Temple's inequality for two electrons on a graph of six sites and eleven bonds

The bonds ⟨ij⟩ are 1–2, 1–3, 2–4, 2–5, 2–6, 3–4, 3–5, 3–6, 4–5, 4–6, 5–6. An up and a down electron hop with amplitude −t, and have energy U on the same site and V on bonded sites. Enclose the lowest eigenvalue E₀ for
  (a) t = 1 on 1–2, 1–3 and 2 elsewhere; U = 8; V = 2
  (b) t = 1; U = −2; V = 1

Bounds on energies and overlaps are rounded outwards (lower ones down, upper ones up). Percentages come from the rounded numbers as printed.

(a) Let ψ depend on the particles' sites, in the order named. No off-diagonal element is positive, so by Perron–Frobenius some ground state is nonnegative and has every symmetry. Up to the site permutations (4 5 6), (2 3) and (4 5), and exchanging the electrons, the amplitudes (with their weights) are ψ₁ on [1,1] (1), ψ₂ on [1,2] (4), ψ₃ on [1,4] (6), ψ₄ on [2,2] (2), ψ₅ on [2,3] (2), ψ₆ on [2,4] (12), ψ₇ on [4,4] (3), ψ₈ on [4,5] (6). The weight w counts the configurations that share an amplitude. H is symmetric for the squared norm Σ wψ², and ⟨H⟩ = Σ wψ(Hψ)/Σ wψ². On the amplitudes, H acts as
  (Hψ)₁ = 8ψ₁ − 4ψ₂
  (Hψ)₂ = −ψ₁ + 2ψ₂ − 6ψ₃ − ψ₄ − ψ₅
  (Hψ)₃ = −4ψ₂ − 4ψ₃ − 2ψ₆
  (Hψ)₄ = −2ψ₂ + 8ψ₄ − 12ψ₆
  (Hψ)₅ = −2ψ₂ − 12ψ₆
  (Hψ)₆ = −ψ₃ − 2ψ₄ − 2ψ₅ − 2ψ₆ − 2ψ₇ − 4ψ₈
  (Hψ)₇ = −8ψ₆ + 8ψ₇ − 8ψ₈
  (Hψ)₈ = −8ψ₆ − 4ψ₇ − 2ψ₈

Delete row and column 6. What is left maps (1, 3, 4, 1, 1, 1, 1) to (−4, −21, −28, 2, −6, 0, −6), so none of its levels is below the smallest entry-by-entry ratio of the second vector to the first (Barta). By interlacing, the second level of these equations is at least β = −7. Then ⟨(H − E₀)(H − β)⟩ ≥ 0 gives E₀ ≥ ⟨H⟩ − σ²/(β − ⟨H⟩), for a state of variance σ² with ⟨H⟩ < β (Temple), while E₀ ≤ ⟨H⟩.

ψ = (0, 1, 1, 2, 3, 3, 3, 4) has Hψ = (−4, −9, −14, −22, −38, −39, −32, −44), and
  ⟨ψ|ψ⟩ = 4 + 6 + 8 + 18 + 108 + 27 + 96 = 267
  ⟨ψ|Hψ⟩ = −36 − 84 − 88 − 228 − 1404 − 288 − 1056 = −3184
  ⟨Hψ|Hψ⟩ = 16 + 324 + 1176 + 968 + 2888 + 18252 + 3072 + 11616 = 38312
So ⟨H⟩ = −3184/267 ≤ −11.9250 and σ² = 38312/267 − (3184/267)² ≈ 1.2828. In terms of the three sums, Temple's bound is (β⟨ψ|Hψ⟩ − ⟨Hψ|Hψ⟩)/(β⟨ψ|ψ⟩ − ⟨ψ|Hψ⟩), so E₀ ≥ [−7·(−3184) − 38312]/[−7·267 + 3184] ≥ −12.1856.

ψ = (1, 4, 5, 8, 14, 13, 11, 15) has Hψ = (−8, −45, −62, −100, −164, −157, −136, −178), and
  ⟨ψ|ψ⟩ = 1 + 64 + 150 + 128 + 392 + 2028 + 363 + 1350 = 4476
  ⟨ψ|Hψ⟩ = −8 − 720 − 1860 − 1600 − 4592 − 24492 − 4488 − 16020 = −53780
  ⟨Hψ|Hψ⟩ = 64 + 8100 + 23064 + 20000 + 53792 + 295788 + 55488 + 190104 = 646400
So ⟨H⟩ = −53780/4476 ≤ −12.0151 and σ² = 646400/4476 − (53780/4476)² ≈ 0.0498. Then E₀ ≥ [−7·(−53780) − 646400]/[−7·4476 + 53780] ≥ −12.0252. This state's squared overlap with the ground state is at least (β − ⟨H⟩)/(β − E₀) (Eckart), and so by the lower bound at least 0.997.

Hence −12.0252 ≤ E₀ ≤ −12.0151, a gap of 0.084% of the trial energy's depth below the best unsymmetrized configuration (at 0). Numerically (uncertified) E₀ ≈ −12.01818, so the lower bound has 70% of the slack.

(b) Now
  (Hψ)₁ = −2ψ₁ − 4ψ₂
  (Hψ)₂ = −ψ₁ + ψ₂ − 3ψ₃ − ψ₄ − ψ₅
  (Hψ)₃ = −2ψ₂ − 2ψ₃ − 2ψ₆
  (Hψ)₄ = −2ψ₂ − 2ψ₄ − 6ψ₆
  (Hψ)₅ = −2ψ₂ − 6ψ₆
  (Hψ)₆ = −ψ₃ − ψ₄ − ψ₅ − ψ₆ − ψ₇ − 2ψ₈
  (Hψ)₇ = −4ψ₆ − 2ψ₇ − 4ψ₈
  (Hψ)₈ = −4ψ₆ − 2ψ₇ − ψ₈

Delete row and column 6. What is left maps (3, 2, 2, 2, 1, 2, 1) to (−14, −10, −8, −8, −4, −8, −5), so β = −5.

ψ = (1, 1, 1, 3, 2, 2, 3, 2) has Hψ = (−6, −8, −8, −20, −14, −15, −22, −16), and
  ⟨ψ|ψ⟩ = 1 + 4 + 6 + 18 + 8 + 48 + 27 + 24 = 136
  ⟨ψ|Hψ⟩ = −6 − 32 − 48 − 120 − 56 − 360 − 198 − 192 = −1012
  ⟨Hψ|Hψ⟩ = 36 + 256 + 384 + 800 + 392 + 2700 + 1452 + 1536 = 7556
So ⟨H⟩ = −1012/136 = −253/34 ≤ −7.4411 and σ² = 7556/136 − (1012/136)² ≈ 0.1877. Then E₀ ≥ [−5·(−1012) − 7556]/[−5·136 + 1012] = −624/83 ≥ −7.5181.

ψ = (4, 5, 5, 13, 9, 10, 15, 11) has Hψ = (−28, −36, −40, −96, −70, −74, −114, −81), and
  ⟨ψ|ψ⟩ = 16 + 100 + 150 + 338 + 162 + 1200 + 675 + 726 = 3367
  ⟨ψ|Hψ⟩ = −112 − 720 − 1200 − 2496 − 1260 − 8880 − 5130 − 5346 = −25144
  ⟨Hψ|Hψ⟩ = 784 + 5184 + 9600 + 18432 + 9800 + 65712 + 38988 + 39366 = 187866
So ⟨H⟩ = −25144/3367 = −3592/481 ≤ −7.4677 and σ² = 187866/3367 − (25144/3367)² ≈ 0.0286. Then E₀ ≥ [−5·(−25144) − 187866]/[−5·3367 + 25144] = −8878/1187 ≥ −7.4794. This state's squared overlap with the ground state is at least 0.995.

Hence −7.4794 ≤ E₀ ≤ −7.4677, a gap of 0.21% of the trial energy's depth below the best unsymmetrized configuration (at −2). Numerically E₀ ≈ −7.4717, so the lower bound has 66% of the slack.